Eight spin-½ bosons on Haldane's sphere at 2l = 4 with V₀ repulsion, total spin 0

N = 8 spin-½ bosons share the 5 orbitals of one Landau level on a sphere, a finite shell with l = 2. That is the value 2l = (1/2) N of the bosonic integer Hall ν = 2 state. With n_m the number of pairs of angular momentum 2l − m (spin triplets for even m, singlets otherwise), and Haldane's pseudopotentials V_m as coefficients,
H = n₀.
Bound the lowest energy E with total spin S = 0.

After allowing for any numerical error, bounds are rounded outwards (lower ones down, upper ones up), and the certificate's constant down. Gaps come from the printed numbers.

The 5 numbers n_m ≥ 0 sum to 28, of which S(S + 1)/2 + 3N(N − 2)/8 = 18 are triplets. Spread evenly over the pair states they give 10.80, the mean energy of all 490 states with S = S_z = 0. The best S = 0 vector in 390 occupation states (10 ms) gives E ≤ 5.75. Gaps to the upper bound are given as shares of the 5.05 gained below that mean.

Minimizing ⟨H⟩ over mean n_m, under conditions that every state obeys, bounds E from below. The rank-k density multipole has the square G_k = 8 + 2 Σ R_k(m) n_m ≥ 0, where the 6j symbol in R_k(m) = 5(−1)^m{2 2 4−m; 2 2 k} makes it a polynomial in x = (4 − m)(5 − m)/12 − 1: R₁ = x, R₂ = (12 x² + x − 4)/7. The spin density gives G′_k = 24 + 2 (Σ_triplet − 3 Σ_singlet) R_k n_m ≥ 0.
With G₁ alone, the minimum 4.28 has n₀ = 30/7, n₁ = 10 and n₂ = 96/7, where R₁ ≈ 0.667, 0, −0.500 and G₁ = 0.
With G₁ and G₂ alone, the minimum 5.31 has n₀ = 186/35, n₁ = 10, n₂ = 72/7 and n₄ = 2.4, where R₂ ≈ 0.286, −0.571, −0.214, 1.000 and G₁ = G₂ = 0.
Each row gives the bound, and the multipole that its minimum violates most (relative to its constant term), both from unrounded n_m.
conditions | E ≥ | gap | worst multipole | time
G_k, k ≤ 1 | 4.28 | 29% | G₂ = −6.9 | <1 ms
G_k, k ≤ 2 | 5.31 | 8.7% | all ≥ 0 | <1 ms
all G_k, G′_k | 5.31 | 8.7% | all ≥ 0 | <1 ms

A rounded certificate for the full linear program subtracts
0.364 G₁ + 0.15 G₂ + 0.257 (triplets − 18)
from H, leaving the constant 0.5140 and pair energies ≥ 0.1710. So E ≥ 28·0.1710 + 0.5140 ≥ 5.30. The best trial state's excess of 0.45 over that sits, by unrounded values, in G₂ (85%) and n₃ (12%), with the other 3% in smaller terms. The unrounded certificate, which isn't printed, proves the stronger 5.31.

In all, 5.31 ≤ E ≤ 5.75, with the lower bound from the unrounded certificate.

The mean n_m at each optimum, and the structure factor from all the unrounded n_m (uncertified):
m | x | spread evenly | linear program | best trial
0 | 0.67 | 10.80 | 5.31 | 5.75
1 | 0 | 7.00 | 10.00 | 9.81
2 | −0.50 | 6.00 | 10.29 | 9.15
3 | −0.83 | 3.00 | 0 | 0.19
4 | −1.00 | 1.20 | 2.40 | 3.10
G_k/8 for k = 1, …, 4, linear program: 0, 0, 1.07, 2.17.
Best trial: 0.00, 0.32, 0.76, 2.23.

The same conditions, spin by spin:
S | E ≥ | E ≤
0 | 5.31 | 5.75
1 | 5.57 | 6.53
2 | 6.08 | 7.15
3 | 6.85 | 7.63
4 | 8.57 | 9.01
The ground state must have S = 0 or 1. A Zeeman term −B S_z forces S = 4 when B > 2.16, and can't when 0 ≤ B < 0.94.